Boundary terms in a cluster bound for the attractive Hubbard model on the square lattice with flux π at n = 1

Spin-½ electrons move on an infinite two-dimensional lattice with sites A and B in each cell. Each cell's bonds, with the far end's cell offset in brackets, are of two types:
  α: A–B, B–A(1,0), with t = 1
  β: A–A(0,1), with t = 1; B–B(0,1), with t = −1
Each site has four bonds.

  H = −Σ_bonds t T_ij + Σ_sites (U/2) q_i²,

with T_ij = Σ_σ (c†_iσ c_jσ + h.c.) and q_i = n_i − 1. Here U = −4. There is n = 1 electron per site, and e is the ground-state energy per site.

Take the cluster A00 B00 A01 B01 A02, with sites numbered 1 to 5 in that order. Sites are named by position, so B10 is site B of cell (1,0). Which equalities between the means of equivalent operators raise its lower bound on e most, starting from equal weights?

Bounds are rounded outwards (lower ones down, upper ones up). Gaps and percentages come from the printed numbers.

Averaging a ground state over the lattice's symmetries keeps its energy and gives equivalent terms equal means. All sites are equivalent. Symmetries may change signs of c, so within a type a hopping on a bond of opposite t counts with a minus sign. So if a cluster operator h has the same total coefficient, for each type of term, as one cell of H, then 2e = ⟨h⟩, which is at least the lowest level λ of h over all sectors of particle number and Sᶻ. Particle–hole symmetry makes a chemical potential unnecessary. A cluster's means refer to the lowest state of h, or to a mixture if there are several. The cluster has the bonds α 12 34, β 13 24 35. Equal weights give
  h = −(T_12 + T_34) − (2/3)(T_13 + T_35) + (2/3) T_24 − 0.8(q_1² + q_2² + q_3² + q_4² + q_5²),
and e ≥ −3.8222. The largest sector has 100 states. Some of the means that should agree are (uncertified)
  q_1² 0.634, q_2² 0.632, q_3² 0.614, q_4² 0.636, q_5² 0.898;
  T_12 1.611, T_34 1.498;
  T_13 0.962, −T_24 1.026, T_35 0.719.

Upper bounds come from trial states. Uncorrelated sites, filled at random so as to minimize just the on-site terms, have energy −2. A BCS state (on-site pair amplitudes up to 0.23) gives e ≤ −2.9350. Separate strips holding 7/8 of the bonds, in matrix-product states of bond dimension 120, give e ≤ −2.9504. A gap is the distance from a lower bound to −2.9504, relative to the energy −2 + 2.9504 = 0.9504 gained over the uncorrelated sites.

If operators F and G are equivalent in the lattice, a multiple of F − G may be added to h, and the best one forces ⟨F⟩ = ⟨G⟩. The sign changes can also make a mean vanish. Such operators are left out here, although forcing them to zero may gain more than any of these relations. We write P_ij = c†_i↑ c†_i↓ c_j↓ c_j↑ + h.c., X_ij = Σ_σ (c†_iσ c_jσ + h.c.)(n_i,−σ − ½), Y_ij = Σ_σ (c†_iσ c_jσ + h.c.)(n_i,−σ − n_j,−σ)² and R_kij = c†_k↑ c†_k↓ (c_i↓ c_j↑ + c_j↓ c_i↑) + h.c. For the five types of operator whose means disagree most, among simple ones on up to three orbitals, imposing just the most violated relation gives
  −q_5² T_24 − q_2² T_35, with mean 0.466: e ≥ −3.7941;
  q_5² T_34 − q_2² T_34, with mean 0.460: e ≥ −3.7377;
  q_5² T_13 − q_1² T_35, with mean 0.443: e ≥ −3.7996;
  −T_24 − T_35, with mean 0.307: e ≥ −3.8113;
  q_5² − q_3², with mean 0.284: e ≥ −3.7301.
Each step below makes such trials and keeps the best, reoptimizing all coefficients. An arrow is a translation, and ~ another symmetry.
step | F | G | their sites | ⟨F⟩, ⟨G⟩ before | both after | lower bound | its rise as a share of the starting gap
1 | q_5² | q_3² | A02 → A01 | 0.898, 0.614 | 0.668 | −3.7301 | 11%
2 | Y_12 | Y_34 | A00 B00 → A01 B01 | 1.403, 1.073 | 1.219 | −3.6992 | 3.5%
3 | −T_24 | T_35 | B00 B01 ~ A01 A02 | 1.090, 0.754 | 0.936 | −3.6769 | 2.6%
4 | −R_214 | R_314 | B00 A00 B01 ~ A01 A00 B01 | 0.506, 0.329 | 0.372 | −3.6519 | 2.9%
5 | q_1² T_35 | q_5² T_13 | A00 A01 A02 ~ A02 A00 A01 | 0.656, 0.449 | 0.546 | −3.6392 | 1.5%
6 | q_3 q_4 | q_1 q_2 | A01 B01 → A00 B00 | −0.467, −0.564 | −0.473 | −3.6353 | 0.4%
7 | −Y_24 | Y_13 | B00 B01 ~ A00 A01 | 0.550, 0.447 | 0.493 | −3.6293 | 0.7%
8 | −X_45 | X_54 | B01 A02 ~ A02 B01 | 0.039, −0.098 | −0.015 | −3.6242 | 0.6%
9 | X_15 | X_51 | A00 A02 ~ A02 A00 | −0.067, −0.140 | −0.081 | −3.6222 | 0.2%
10 | P_12 | P_34 | A00 B00 → A01 B01 | 0.517, 0.471 | 0.480 | −3.6184 | 0.4%
11 | q_1 q_3 | q_2 q_4 | A00 A01 ~ B00 B01 | −0.128, −0.179 | −0.129 | −3.6172 | 0.1%
12 | Y_35 | −Y_24 | A01 A02 ~ B00 B01 | 0.487, 0.467 | 0.475 | −3.6168 | 0.05%

At step 4 the largest mismatch, 0.211 between −T_24 and T_13, would have gained 0.0134, against 0.0250 for the one kept. Steps 2, 4, 5, 6, 7, 8, 9, 10, 11 and 12 bring in operators that h did not contain. Rounded to three decimals, the final certificate adds to h
  0.606(q_5² − q_3²) + 0.46(Y_12 − Y_34) + 0.369(−T_24 − T_35) + 0.255(−R_214 − R_314) + 0.019(q_1² T_35 − q_5² T_13) + 0.107(q_3 q_4 − q_1 q_2) + 0.231(−Y_24 − Y_13) + 0.229(−X_45 − X_54) + 0.088(X_15 − X_51) + 0.295(P_12 − P_34) + 0.09(q_1 q_3 − q_2 q_4) + 0.065(Y_35 + Y_24).
With 0, 1, 2, … electrons the lowest levels are about −4.00, −4.71, −7.09, −7.233, −7.234, −7.234, −7.234, −7.233, −7.09, −4.71, −4.00. The proved minimum gives e ≥ −7.2337/2 ≥ −3.6169. A separate certificate, not shown, has less rounded coefficients, and its own minimum over all particle numbers gives −3.6168.

Optimizing the weights of H's terms imposes 7 relations and gives −3.6284. Whole families, with S_i the spin at i and S_ij = ½ c†_i σ c_j + h.c. (σ being the Pauli matrices), add to that:
family | more relations | lower bound | share of that gap closed
+ S_k·S_ij | 6 | −3.6162 | 1.8%
+ q_k² S_i·S_j | 17 | −3.6164 | 1.8%
+ X_ij | 6 | −3.6171 | 1.7%
+ R_kij | 6 | −3.6193 | 1.3%
+ S_i·S_j | 5 | −3.6193 | 1.3%
+ q_k² T_ij | 11 | −3.6199 | 1.3%
+ q_k T_ij | 6 | −3.6215 | 1.0%
+ P_ij | 5 | −3.6232 | 0.8%
+ q_i q_j | 5 | −3.6256 | 0.4%
+ q_i² q_j² | 5 | −3.6265 | 0.3%
+ Y_ij | 3 | −3.6266 | 0.3%
+ the families on up to two orbitals together | 29 | −3.6113 | 2.5%
+ the families on up to three orbitals together | 75 | −3.6050 | 3.5%
The first eight families' largest mismatches at the optimized weights are S_3·S_45 −0.171 against S_1·S_23 −0.206; q_1² S_2·S_3 −0.012 against q_3² S_4·S_5 −0.035; −X_45 0.016 against X_54 −0.128; −R_214 0.434 against R_123 0.309; S_2·S_3 −0.004 against S_4·S_5 −0.033; q_1² T_24 −0.457 against −q_4² T_35 −0.522; q_1 T_23 −0.309 against −q_2 T_14 −0.434; P_24 0.182 against P_35 0.124.
The last row took 5 s from a warm start, and the twelve chosen relations reach 95% of its gain over their starting point.

The gap 0.6546 of the best bound splits among the terms of H by the difference of their uncertified means (each T as on the first bond of its type):
term | coefficient per site | mean in the bound | in the best trial state | part of the gap
q_i² | −2 | 0.6558 | 0.6870 | −0.062
T_ij on α bonds | −1 | 1.5647 | 0.8220 | 0.743
T_ij on β bonds | −1 | 0.7286 | 0.7545 | −0.026

Result: −3.6050 ≤ e ≤ −2.9504, a gap of 69%. The lower bound comes from adding the families on up to three orbitals together, by a separate certificate that is not shown. The best mean-field energy found, −2.9350, is too high by 0.0154 to 0.6700.